Bounds on two electrons on six charges 3/2 (regular octahedron, R = 1.5 bohr) carried over from other molecules

Two electrons move in the continuum around fixed point charges: X(1) and X(2) are the poles of a regular octahedron with every edge R, and X(3), X(4), X(5) and X(6) go round its equator, where R = 1.5. In atomic units Ĥ = h₁ + h₂ + 1/r₁₂, with h = −∇²/2 − (3/2)/r_X(1) − (3/2)/r_X(2) − (3/2)/r_X(3) − (3/2)/r_X(4) − (3/2)/r_X(5) − (3/2)/r_X(6). Energies omit the Coulomb energy among the centres, 12·(9/4)/1.5 + 3·(9/4)/2.121 ≈ 21.182. The point group is Oh, with X(1) at (0, 1.06, 0) and the others placed by symmetry. How well do certified results for other charges and sizes bound the energy E of its lowest singlet and triplet, with no new integral?

Bounds are rounded outwards (lower ones down, upper ones up), with L/κ and its weighted sum rounded down and the cost of missing charge up. Percentages come from the printed numbers.

Let another molecule have the certified lower bound L, and fit on some of these centres when enlarged κ times. Scaling gives κT − ΣZ/r + 1/r₁₂ ≥ L/κ with its charges Z, where T is the kinetic energy. Averaging over equivalent placings shares those charges out. From a library of solved molecules of comparable charge and size, a linear program picks some, with weights w that use no more repulsion than Ĥ has (Σw ≤ 1), and leave a share t = 1 − Σwκ ≥ 0 of T. If charges totalling z are missing once w is rounded down, they and tT are bounded like a hydrogenic atom, which costs z²/t for singlets and 5z²/(8t) for triplets. Then E is at least Σ wL/κ less that cost. Each row names a molecule, its charges and the centres that it is put on, and κ is the first two centres' distance here over that in the molecule (rounded up if irrational).

singlets of diatomics | L | κ | Z at X(1) | L/κ | w
Li₂⁴⁺ (3, 3) on X(1), X(2) | −10.670 | 2.12132/3 ≈ 0.70711 | 1 | −15.090 | 0.328
B₂⁸⁺ (5, 5) on X(1), X(2) | −29.508 | 2.12132/2 ≈ 1.06067 | 5/3 | −27.821 | 0.514
C₂¹⁰⁺ (6, 6) on X(1), X(2) | −43.354 | 2.12132/1.5 ≈ 1.41422 | 2 | −30.656 | 0.156
weighted sum |  | 0.99773478 | 449/300 | −24.0319 | 0.998

With z = 6·1/300 and t = 0.00226522, E ≥ −24.0319 − 0.1766 = −24.2085.

singlets of up to five centres | L | κ | Z at X(1) | L/κ | w
H₅³⁺ (1, 1, 1, 1, 1) on X(1), X(3), X(4), X(5), X(6) | −3.654 | 1.5/3 = 0.5 | 5/6 | −7.308 | 1/17
He₅⁸⁺ (2, 2, 2, 2, 2) on X(1), X(3), X(4), X(5), X(6) | −17.819 | 1.5/1.25 = 1.2 | 5/3 | −14.850 | 10/17
He₄⁶⁺ (2, 2, 2, 2) on X(1), X(3), X(2), X(5) | −9.692 | 1.5/2 = 0.75 | 4/3 | −12.923 | 6/17
weighted sum |  | 1 | 1.5 | −13.7263 | 1

No charge is missing, so E ≥ −13.7263.

singlets of up to six centres | L | κ | Z at X(1) | L/κ | w
H₆⁴⁺ (1, 1, 1, 1, 1, 1) on X(1), X(2), X(3), X(4), X(5), X(6) | −6.132 | 2.12132/2.828427 ≈ 0.75 | 1 | −8.176 | 0.489
He₄H₂⁸⁺ (2, 2, 2, 1, 2, 1) on X(1), X(2), X(3), X(4), X(5), X(6) | −24.443 | 2.12132/1.131371 ≈ 1.875 | 5/3 | −13.037 | 0.03
He₆¹⁰⁺ (2, 2, 2, 2, 2, 2) on X(1), X(2), X(3), X(4), X(5), X(6) | −21.488 | 2.12132/1.767767 ≈ 1.2 | 2 | −17.907 | 0.479
weighted sum |  | 0.9978 | 1.497 | −12.9667 | 0.998

With z = 6·0.003 and t = 0.0022, E ≥ −12.9667 − 0.1473 = −13.1140. From above, the library's best singlet trial function for this shape, that of He₆¹⁰⁺ (2, 2, 2, 2, 2, 2) on X(1), X(2), X(3), X(4), X(5), X(6), with κ = 1.2, has T ≤ 3.860, 1/r₁₂ ≤ 1.048 and Σ1/r ≥ 2.199 at X(1)/X(2)/X(3)/X(4)/X(5)/X(6), so E ≤ 3.860/1.2² + (1.048 − 9·2.199)/1.2 ≤ −12.938.

triplets of diatomics | L | κ | Z at X(1) | L/κ | w
Li₂⁴⁺ (3, 3) on X(1), X(2) | −10.670 | 2.12132/3 ≈ 0.70711 | 1 | −15.090 | 0.328
B₂⁸⁺ (5, 5) on X(1), X(2) | −29.508 | 2.12132/2 ≈ 1.06067 | 5/3 | −27.821 | 0.514
C₂¹⁰⁺ (6, 6) on X(1), X(2) | −43.352 | 2.12132/1.5 ≈ 1.41422 | 2 | −30.655 | 0.156
weighted sum |  | 0.99773478 | 449/300 | −24.0317 | 0.998

With z = 6·1/300 and t = 0.00226522, E ≥ −24.0317 − 0.1104 = −24.1421.

triplets of up to five centres | L | κ | Z at X(1) | L/κ | w
H₅³⁺ (1, 1, 1, 1, 1) on X(1), X(3), X(4), X(5), X(6) | −3.428 | 1.5/3 = 0.5 | 5/6 | −6.856 | 1/17
He₅⁸⁺ (2, 2, 2, 2, 2) on X(1), X(3), X(4), X(5), X(6) | −16.246 | 1.5/1.25 = 1.2 | 5/3 | −13.539 | 10/17
He₄⁶⁺ (2, 2, 2, 2) on X(1), X(3), X(2), X(5) | −9.382 | 1.5/2 = 0.75 | 4/3 | −12.510 | 6/17
weighted sum |  | 1 | 1.5 | −12.7828 | 1

No charge is missing, so E ≥ −12.7828.

triplets of up to six centres | L | κ | Z at X(1) | L/κ | w
H₆⁴⁺ (1, 1, 1, 1, 1, 1) on X(1), X(2), X(3), X(4), X(5), X(6) | −5.535 | 2.12132/2.828427 ≈ 0.75 | 1 | −7.380 | 0.489
He₄H₂⁸⁺ (2, 2, 2, 1, 2, 1) on X(1), X(2), X(3), X(4), X(5), X(6) | −21.294 | 2.12132/1.131371 ≈ 1.875 | 5/3 | −11.357 | 0.03
He₆¹⁰⁺ (2, 2, 2, 2, 2, 2) on X(1), X(2), X(3), X(4), X(5), X(6) | −19.671 | 2.12132/1.767767 ≈ 1.2 | 2 | −16.393 | 0.479
weighted sum |  | 0.9978 | 1.497 | −11.8018 | 0.998

With z = 6·0.003 and t = 0.0022, E ≥ −11.8018 − 0.0921 = −11.8939. From above, the library's best triplet trial function for this shape, that of He₆¹⁰⁺ (2, 2, 2, 2, 2, 2) on X(1), X(2), X(3), X(4), X(5), X(6), with κ = 1.2, has T ≤ 5.432, 1/r₁₂ ≤ 0.777 and Σ1/r ≥ 2.156 at X(1)/X(2)/X(3)/X(4)/X(5)/X(6), so E ≤ 5.432/1.2² + (0.777 − 9·2.156)/1.2 ≤ −11.750.

Solving this system directly shows the losses. In brackets is each bound's distance from the direct upper bound, relative to the ionization energy (the ion's ground energy, from a separate trial function, less this level's upper bound: −6.928 + 12.959 = 6.031 for ¹A₁g, −6.928 + 11.776 = 4.848 for ³T₁u):

spin | direct enclosure | direct, without electron repulsion | carried lower bounds | carried upper bound
singlet | [−12.959477, −12.959344] | −13.858 (15%) | −24.2085 (187%), −13.7263 (13%), −13.1140 (2.6%) | −12.938 (0.35%)
triplet | [−11.776266, −11.776124] | −12.419 (13%) | −24.1421 (255%), −12.7828 (21%), −11.8939 (2.4%) | −11.750 (0.54%)

The carried bounds alone put the triplet at least 1.0441 above the singlet.